Exactly solvable pieces for the spin-5/2 Heisenberg model on the J₁–J₂–J₃ simple cubic lattice, J = (1, 1/2, 1/4)

Spins 5/2 sit on the infinite J₁–J₂–J₃ simple cubic lattice. Its 3D cell has one site (A), and A(1,0,0) is A shifted by (1,0,0) cells. Each cell's 13 bonds form three symmetry classes:
class 1, J₁ = 1: A–A(1,0,0), A–A(0,1,0), A–A(0,0,1) (first neighbours, making a connected net)
class 2, J₂ = 1/2: A–A(1,1,0), A–A(1,−1,0), A–A(1,0,1), A–A(1,0,−1), A–A(0,1,1), A–A(0,1,−1) (second neighbours, making separate nets)
class 3, J₃ = 1/4: A–A(1,1,1), A–A(1,1,−1), A–A(1,−1,1), A–A(1,−1,−1) (third neighbours, making separate nets)
H = Σ J Sᵢ·Sⱼ counts each bond once, with ħ = 1. Bound the ground-state energy per site, e.

Decimal bounds are rounded outwards (lower ones down, upper ones up). Gaps and percentages come from the printed numbers.

Let cₖ be the mean of ⟨S·S⟩ over class k. The classes have 3, 6 and 4 bonds per site, so e = 3c₁ + 3c₂ + c₃. An operator inequality on a small piece, averaged over its symmetry copies, constrains c₁, c₂ and c₃ in any state. Minimizing e under such constraints gives a lower bound. A piece's sites are numbered as listed, and a sum of spins shares its letter with its quantum number.

Single bonds allow −35/4 ≤ c₁, c₂, c₃ ≤ 25/4, so e ≥ −245/4, with the optimum c = (−35/4, −35/4, −35/4).

Stars.
(a) On the six-arm star {A, A(1,0,0), A(−1,0,0), A(0,1,0), A(0,−1,0), A(0,0,1), A(0,0,−1)}, K = S₂+…+S₇ and T = S₁+K give S₁·K = (1/2)T(T+1) − (1/2)K(K+1) − 35/8, with minimum −40 at (K, T) = (15, 25/2) (next −75/2 at (14, 23/2), then −35 at (13, 21/2)). Its six bonds of class 1 give 6c₁ ≥ −40, which the last optimum's −105/2 violates.
(b) On the 14-arm star {A, A(1,0,0), A(−1,0,0), A(0,1,0), A(0,−1,0), A(0,0,1), A(0,0,−1), A(1,1,1), A(1,1,−1), A(1,−1,1), A(1,−1,−1), A(−1,1,1), A(−1,1,−1), A(−1,−1,1), A(−1,−1,−1)}, K = S₂+…+S₁₅ and T = S₁+K give S₁·K = (1/2)T(T+1) − (1/2)K(K+1) − 35/8, with minimum −90 at (K, T) = (35, 65/2) (next −175/2 at (34, 63/2), then −85 at (33, 61/2)). Its six class-1 and eight class-3 bonds give 6c₁ + 8c₃ ≥ −90, which the last optimum's −245/2 violates.
(c) On the 18-arm star {A, A(1,0,0), A(−1,0,0), A(0,1,0), A(0,−1,0), A(0,0,1), A(0,0,−1), A(1,1,0), A(1,−1,0), A(−1,1,0), A(−1,−1,0), A(1,0,1), A(1,0,−1), A(−1,0,1), A(−1,0,−1), A(0,1,1), A(0,1,−1), A(0,−1,1), A(0,−1,−1)}, K = S₂+…+S₁₉ and T = S₁+K give S₁·K = (1/2)T(T+1) − (1/2)K(K+1) − 35/8, with minimum −115 at (K, T) = (45, 85/2) (next −225/2 at (44, 83/2), then −110 at (43, 81/2)). Its six class-1 and twelve class-2 bonds give 6c₁ + 12c₂ ≥ −115, which the last optimum's −315/2 violates.
By (a), (b) and (c), e = (1/8)(6c₁) + (1/8)(6c₁ + 8c₃) + (1/4)(6c₁ + 12c₂) ≥ −5 − 45/4 − 115/4 = −45, now at c = (−20/3, −25/4, −25/4).

Simplices.
(d) On the 8-site simplex {A, A(1,0,0), A(0,−1,0), A(0,0,−1), A(1,−1,0), A(1,0,−1), A(0,−1,−1), A(1,−1,−1)}, T = S₁+…+S₈ gives (the sum of all pairs' products among S₁, S₂, S₃, S₄, S₅, S₆, S₇, S₈) = (1/2)T(T+1) − 35, with minimum −35 at T = 0 (next −34 at 1, then −32 at 2). Its twelve class-1, twelve class-2 and four class-3 bonds give 12c₁ + 12c₂ + 4c₃ ≥ −35, which the last optimum's −180 violates.
By (d), e = (1/4)(12c₁ + 12c₂ + 4c₃) ≥ −35/4, now at c = (−20/3, 55/12, −5/2).

Complete multipartite pieces.
(e) On the square pyramid {A(1,0,1), A, A(2,0,0), A(1,1,0), A(1,−1,0)}, K = S₂+S₃, L = S₄+S₅ and T = S₁+K+L give S₁·K + S₁·L + K·L = (1/2)T(T+1) − (1/2)L(L+1) − (1/2)K(K+1) − 35/8, with minimum −34 at (K, L, T) = (5, 5, 1/2) (next −65/2 at (5, 5, 3/2)). Its eight bonds of class 2 give 8c₂ ≥ −34, which the last optimum's 110/3 satisfies.
They gain nothing, as c = (−20/3, 55/12, −5/2) still satisfies all 100 inequalities kept for these pieces. The others aren't listed here.

Pieces with weighted inner bonds gain nothing, as c = (−65/12, 5/2, 0) has the same energy and satisfies the earlier ones and all 13391 inequalities kept for these pieces, which aren't listed here.

Trial states give upper bounds.
Put A up, reversing with each step along the third axis. Then 1 of 3, 4 of 6 and 4 of 4 bonds are antiparallel, so c = (25/12, −25/12, −25/4) and e ≤ −25/4 = −6.25.
On each antiparallel bond of class 1, with i up and j down, now apply exp(−2iθ SˣᵢSʸⱼ), and write s = sin θ, u = cos θ. These gates commute, and a partner of spin S shortens a site's mean spin by u^(2S). Summing 2S over a site's partners gives m = 10. With g = uᵐ⁻¹, a gated bond's ⟨S·S⟩ is multiplied by gᵢgⱼ + s(gᵢ + gⱼ), and any other's by u^(2S) for each partner that its ends don't share:
  c₁ = −(25/12)u¹⁸ + (25/6)u²⁰ − (25/6)su⁹
  c₂ = −(25/12)u²⁰
  c₃ = −(25/4)u²⁰
At s = 0.1, c ≈ (1.46686, −1.88413, −5.65239) and e ≤ −6.9042.
Or isolate the tetrahedron {A, A(0,1,1), A(0,1,0), A(0,0,1)}, repeated by (1,1,−1), (1,0,1) and (1,−1,−1). Rotation-averaged ground states make all other bonds vanish. On {A, A(0,1,1), A(0,1,0), A(0,0,1)}, K = S₁+S₂, L = S₃+S₄ and T = K+L give K·L + (1/2)S₃·S₄ + (1/2)S₁·S₂ = (1/2)T(T+1) − (1/4)L(L+1) − (1/4)K(K+1) − 35/4, with minimum −95/4 at (K, L, T) = (5, 5, 0). So e ≤ (−95/4)/4 = −95/16 = −5.9375.

Each row keeps the pieces above it, except in the last column. Gaps run from the exact fractions above to the −6.9042 of the gated state, relative to its magnitude.
pieces added | inequalities kept for these pieces (the strongest for each left side) | e ≥ | gap | e ≥ from these and single bonds
single bonds | 6 | −61.2500 | 787% | −61.2500
stars | 10 | −45.0000 | 552% | −45.0000
simplices | 12 | −8.7500 | 27% | −8.7500
complete multipartite pieces | 100 | −8.7500 | 27% | −13.5834
pieces with weighted inner bonds | 13391 | −8.7500 | 27% | −8.7500
The last column also rests on:
  9c₁ + 8c₂ + 3c₃ ≥ −73/2, from equal weights on the complete multipartite graph of 1 + 1 + 1 + 1 + 1 + 2 sites {A, A(0,0,1), A(1,1,0), A(1,0,1), A(0,1,1), A(1,0,0), A(0,1,0)}
  66c₁ + 66c₂ + 22c₃ ≥ −385/2, from weights 6 (3–4, 3–5, 3–6, 3–7, 3–8, 4–5, 4–6, 4–7, 4–8, 5–6, 5–7, 5–8, 6–7, 6–8, 7–8), 5 (1–3, 1–4, 1–5, 1–6, 1–7, 1–8, 2–3, 2–4, 2–5, 2–6, 2–7, 2–8) and 4 (1–2) on the 8-site simplex {A, A(1,1,1), A(1,0,0), A(0,1,0), A(0,0,1), A(1,1,0), A(1,0,1), A(0,1,1)}
  for complete multipartite pieces, e = (1/24)(8c₂) + (1/3)(9c₁ + 8c₂ + 3c₃) ≥ −17/12 − 73/6 = −163/12
  for pieces with weighted inner bonds, e = (1/22)(66c₁ + 66c₂ + 22c₃) ≥ −35/4
Of the inequalities kept in all rows together, 13506 aren't printed above, as no bound in the table needs them.

So −8.7500 ≤ e ≤ −6.9042. With e ≤ −6.9042, single bonds and the lettered inequalities force −6.667 ≤ c₁ ≤ 4.866; c₂ ≥ −4.250.

Varying J₂ alone also uses:
  47c₂ ≥ −545/4, from weights 5 (1–2, 3–4, 5–6) and 4 (1–3, 1–4, 1–5, 1–6, 2–3, 2–4, 2–5, 2–6) on the 6-site piece {A, A(1,1,0), A(1,0,1), A(0,1,1), A(1,0,−1), A(0,1,−1)}
  36c₁ + 12c₂ ≥ −165, from weights 6 (1–2, 1–3, 1–4, 1–5, 1–6, 1–7) and 1 (2–4, 2–5, 2–6, 2–7, 3–4, 3–5, 3–6, 3–7, 4–6, 4–7, 5–6, 5–7) on the 7-site piece {A, A(1,0,0), A(−1,0,0), A(0,1,0), A(0,−1,0), A(0,0,1), A(0,0,−1)}
The bound is then a broken line:
J₂ | optimal c | e ≥
0 to 1/8 | (−20/3, 25/4, −25/4) | −105/4 + (75/2)J₂
1/8 to 1/2 | (−175/27, 205/36, −115/18) | −155/6 + (205/6)J₂
1/2 to 2 | (−395/188, −545/188, 25/4) | −5/94 − (1635/94)J₂